The order of the levels of a one-electron model of Sb

In the continuum in three dimensions, H = −½∇² + V(r) in atomic units, with V(r) = −(1 + 50/(1 + 3.6(e^(1.4r) − 1)))/r. The parameters are round model values. A level's label starts with its number of radial nodes plus ℓ + 1. In what order do the bound levels come, as 51 spin-½ particles fill them, and how short a proof does each step have?

Bounds are rounded outwards (lower ones down, upper ones up), and each staircase's heights away from the curve that it bounds, sometimes with an extra margin. Gaps between levels come from the printed numbers.

At a fixed energy ε, w = √r times the radial function obeys w″ = Qw in the variable ln r, with Q = (ℓ + ½)² + 2r²(V − ε). By Sturm's theorem its zeros count the sector's levels below ε, and raising Q can only remove zeros. So a staircase above Q can prove that one level is below ε, and a staircase below Q that the next is above. The table lists consecutive levels from a validated integration, leaving out the deepest, with the running number of states. It then gives the gap to the next level, between the middles of their intervals and relative to the lower one's binding energy, a separating ε, and the fewest steps found for the two staircases, with at most 60 each and round radii.

level | E between | states | gap | ε | steps
3p | −25.15 and −25.14 | 18 | 32% | −20 | 25 + 15
3d | −17.15 and −17.14 | 28 | 75% | −11 | 9 + 12
4s | −4.291 and −4.290 | 30 | 31% | – | none found
4p | −2.954 and −2.953 | 36 | 75% | −1.4 | 17 + 18
4d | −0.7481 and −0.7480 | 46 | 53% | – | none found
5s | −0.3526 and −0.3525 | 48 | 53% | – | none found
5p | −0.1647 and −0.1646 | 54 | 44% | −0.13 | 50 + 24
6s | −0.09232 and −0.09231 | 56 | 32% | – | none found
6p | −0.06258 and −0.06257 | 62 | 10% | – | none found
5d | −0.05617 and −0.05616 | 72 | – | – | –
In this model the 51 particles leave three places free in 5p.

Two of these pairs of staircases are written out below. On a step of height ±k², let a be k times its length in ln r. Then y = w′/w becomes k(y + k tanh a)/(k + y tanh a) for +k², and k(y − k tan a)/(k + y tan a) for −k². A finite first step starts w at y = k, and the last step adds a zero if it's entered with y < −k. A wall is an infinitely high step, which starts w at zero or ends the count. Each row gives the radius where a step ends, its height (proved in interval arithmetic), a, the new y and the zeros so far. The proof itself uses unrounded a and y.

For 3d < −11, Q = 6.25 − 2r + 22r² − 500r/(18e^(1.4r) − 13), and a staircase above Q must give at least one zero:
r | height | a | y | zeros
0.066 | 6.26 | – | 2.502 | 0
0.105 | 1.32 | 0.5334 | 1.485 | 0
0.14 | −0.4 | 0.1819 | 0.9556 | 0
0.185 | −1.46 | 0.3368 | 0.4171 | 0
0.36 | −2.32 | 1.014 | −1.410 | 0
0.46 | −0.82 | 0.2220 | −2.488 | 0
0.61 | 2.81 | 0.4731 | −5.060 | 0
1.05 | 20.37 | 2.451 | 5.864 | 1
∞ | wall | – | – | 1

For 4s > −11, Q = 0.25 − 2r + 22r² − 500r/(18e^(1.4r) − 13), and a staircase below Q must give at most three zeros:
r | height | a | y | zeros
0.00155 | 0.09 | – | 0.3000 | 0
0.004 | −0.15 | 0.3672 | 0.1164 | 0
0.007 | −0.44 | 0.3712 | −0.1328 | 0
0.0115 | −0.86 | 0.4604 | −0.6380 | 0
0.02 | −1.6 | 0.7000 | −2.961 | 0
0.059 | −4.3 | 2.243 | −0.1279 | 1
0.087 | −5.7 | 0.9272 | −3.565 | 1
0.5 | −8.87 | 5.208 | 0.6045 | 3
0.66 | −6.01 | 0.6806 | −1.151 | 3
0.87 | −1.69 | 0.3591 | −2.454 | 3
3.1 | 6.07 | 3.131 | 0.00002987 | 3
∞ | 204.33 | – | k ≈ 14.29 | 3

For 4p < −1.4, Q = 2.25 − 2r + 2.8r² − 500r/(18e^(1.4r) − 13), and a staircase above Q must give at least three zeros:
r | height | a | y | zeros
0.016 | 2.26 | – | 1.503 | 0
0.0275 | 0.74 | 0.4659 | 1.067 | 0
0.037 | −0.21 | 0.1360 | 0.7615 | 0
0.047 | −0.92 | 0.2295 | 0.4534 | 0
0.058 | −1.61 | 0.2668 | 0.09705 | 0
0.07 | −2.3 | 0.2852 | −0.3412 | 0
0.088 | −2.98 | 0.3950 | −1.156 | 0
0.18 | −3.88 | 1.410 | 5.084 | 1
0.24 | −6.87 | 0.7540 | 0.9294 | 1
0.68 | −7.91 | 2.929 | 1.654 | 2
0.84 | −6.71 | 0.5474 | 0.05437 | 2
0.98 | −5.47 | 0.3605 | −0.8202 | 2
1.15 | −3.8 | 0.3118 | −1.676 | 2
1.4 | −1.16 | 0.2119 | −2.867 | 2
1.8 | 3.46 | 0.4675 | −6.272 | 2
3 | 20.19 | 2.295 | 5.081 | 3
∞ | wall | – | – | 3

For 4d > −1.4, Q = 6.25 − 2r + 2.8r² − 500r/(18e^(1.4r) − 13), and a staircase below Q must give at most one zero:
r | height | a | y | zeros
0.054 | 1.94 | – | 1.393 | 0
0.075 | 0.75 | 0.2845 | 1.129 | 0
0.093 | −0.11 | 0.07134 | 0.8893 | 0
0.11 | −0.82 | 0.1520 | 0.6524 | 0
0.13 | −1.53 | 0.2066 | 0.3540 | 0
0.15 | −2.14 | 0.2093 | 0.04110 | 0
0.175 | −2.77 | 0.2566 | −0.3930 | 0
0.205 | −3.38 | 0.2909 | −1.008 | 0
0.255 | −4.1 | 0.4419 | −2.572 | 0
0.62 | −4.92 | 1.971 | 0.7150 | 1
0.74 | −4.29 | 0.3665 | −0.07055 | 1
0.84 | −3.51 | 0.2375 | −0.5288 | 1
0.96 | −2.72 | 0.2202 | −0.9675 | 1
1.1 | −1.66 | 0.1754 | −1.379 | 1
1.25 | −0.32 | 0.07231 | −1.725 | 1
1.5 | 1.22 | 0.2014 | −2.183 | 1
2 | 3.95 | 0.5718 | −2.673 | 1
∞ | 9.91 | – | k ≈ 3.148 | 1